Bounds on the spread of a π₁ hole in silabenzene

Silabenzene, C₅H₆Si, is the planar ring SiH–CH–CH–CH–CH–CH, numbered 1 to 6 in that order. The ring atoms lie on a circle in the yz plane, with z pointing from its centre to Si1 and numbers increasing from +z towards +y, and outside bonds are radial. Its bonds, and their symmetric copies, are Si1–C2 = 1.77, C2–C3 = 1.40, C3–C4 = 1.40, Si–H = 1.48 and C–H = 1.09 Å. Ĥ is the Coulomb Hamiltonian of 6 π electrons (44 more are frozen) in 6 orbitals: π₁² π₂² π₃² of Hartree–Fock (RHF) in cc-pVDZ, and the 3 virtual π combinations closest to the STO-3G space. Its rounded integrals define a finite-basis problem, not the continuum one. Energies are in eV, with totals counted from E(RHF) = −481.729 Eh. The Fock levels are π₁ −12.79 (25% on C4), π₂ −9.37 (28% each on C2 and C6), π₃ −7.62 (33% on Si1), π₄ 5.64 (52% on Si1), π₅ 6.48 (28% each on C3 and C5) and π₆ 11.82 (25% on C4). Percentages are uncertified weights of orbitals on atoms and, below, of vectors in excitations i → a of the RHF determinant (only the largest are listed).

ψ is the lowest of 95 ¹A₁ states (in C₂v). An electron is suddenly removed from π₁. Bound the probability F(t) that the ion is left less than t above ψ, from k Lanczos steps on the normalized hole state. Their diagonal and off-diagonal elements a_k and b_k are fixed by its first 2k energy moments (ψ comes from an untimed, verified diagonalization). Bounds are rounded outwards. Widths are taken from the printed bounds; other table entries, intermediate steps and diagnostics use unrounded values.

The π₁ spin orbital has occupation 0.9828, and its hole spreads over 108 ²B₁ states with mean a₁ = 13.157, against Koopmans' 12.79. The variance, b₁² = 2.849², is 41% π₂ π₃ → π₅, 18% π₂² → π₄ and 14% π₁ π₃ → π₄. By Cantelli, F(9) ≤ 2.849²/(2.849² + 4.157²) ≈ 0.320 and F(21) ≥ 7.843²/(2.849² + 7.843²) ≈ 0.883.

With a₂ = 18.924 and b₂ = 5.750, the orthonormal polynomials at t = 15 are p₁ = 1.843/2.849 = 0.6469 and p₂ = (−3.924×0.6469 − 2.849)/5.750 = −0.9369. So a line at 15 can hold at most 1/(1 + 0.6469² + 0.9369²) ≈ 0.436. It does so when the Lanczos matrix is extended to 3×3 with the diagonal element 15 − 5.750×0.6469/(−0.9369) ≈ 19.0, which gives the rounded weights 0.5351 at 11, 0.4355 at 15 and 0.0294 at 25. By the Chebyshev–Markov–Stieltjes inequalities, its weight below t, without and with that line, encloses the true one: F(15) is in [0.535, 0.971]. No gap is needed.

The chain goes on with (a, b) = (28.9, 6.1), (34.5, 11.7), …, and 32 steps take 2 ms. The table bounds F(t), and its last row the most that any cell of a fine partition of the energy axis can hold:
t | k = 1 | k = 2 | k = 4 | k = 8 | k = 16 | k = 32
9 | [0, 0.320] | [0, 0.139] | [0, 0.008] | [0, 0.001] | [0, 0.001] | [0, 0.001]
11 | [0, 0.636] | [0, 0.534] | [0, 0.204] | [0, 0.044] | [0, 0.001] | [0, 0.001]
12 | [0, 0.859] | [0, 0.859] | [0.245, 0.772] | [0.569, 0.746] | [0.727, 0.731] | [0.730, 0.731]
13 | [0, 0.998] | [0.101, 0.938] | [0.627, 0.783] | [0.706, 0.753] | [0.729, 0.734] | [0.730, 0.731]
14 | [0.080, 1] | [0.350, 0.958] | [0.692, 0.799] | [0.722, 0.764] | [0.730, 0.748] | [0.743, 0.744]
15 | [0.294, 1] | [0.535, 0.971] | [0.714, 0.829] | [0.728, 0.788] | [0.739, 0.755] | [0.743, 0.744]
17 | [0.645, 1] | [0.721, 0.991] | [0.737, 0.977] | [0.741, 0.969] | [0.759, 0.945] | [0.803, 0.806]
21 | [0.883, 1] | [0.886, 1] | [0.964, 0.997] | [0.972, 0.996] | [0.982, 0.994] | [0.988, 0.992]
any one line | ≤ 1 | ≤ 0.91 | ≤ 0.76 | ≤ 0.74 | ≤ 0.74 | ≤ 0.74

Diagonalization (uncertified) finds the main lines 0.73 at 11.58 (71% π₁ hole), 0.060 at 16.20 (42% π₂ π₃ → π₅), 0.13 at 17.25 (40% π₂ π₃ → π₅) and 0.019 at 17.37 (30% π₁ π₃ → π₄). By k = 32, at least 26% of the π₁ hole is provably outside its strongest line.

For each hole, the same bounds on F at a window's two ends bound the weight in it:
hole | occupation | a₁ | b₁ | k | heaviest Ritz line | window | weight in it
π₁ | 0.983 | 13.16 | 2.85 | 32 | 0.730 at 11.58 | 10 to 14 | [0.743, 0.744]
π₂ | 0.965 | 10.04 | 2.89 | 32 | 0.912 at 9.21 | 7 to 11 | [0.911, 0.912]
π₃ | 0.965 | 8.21 | 2.65 | 32 | 0.951 at 7.65 | 6 to 10 | [0.950, 0.951]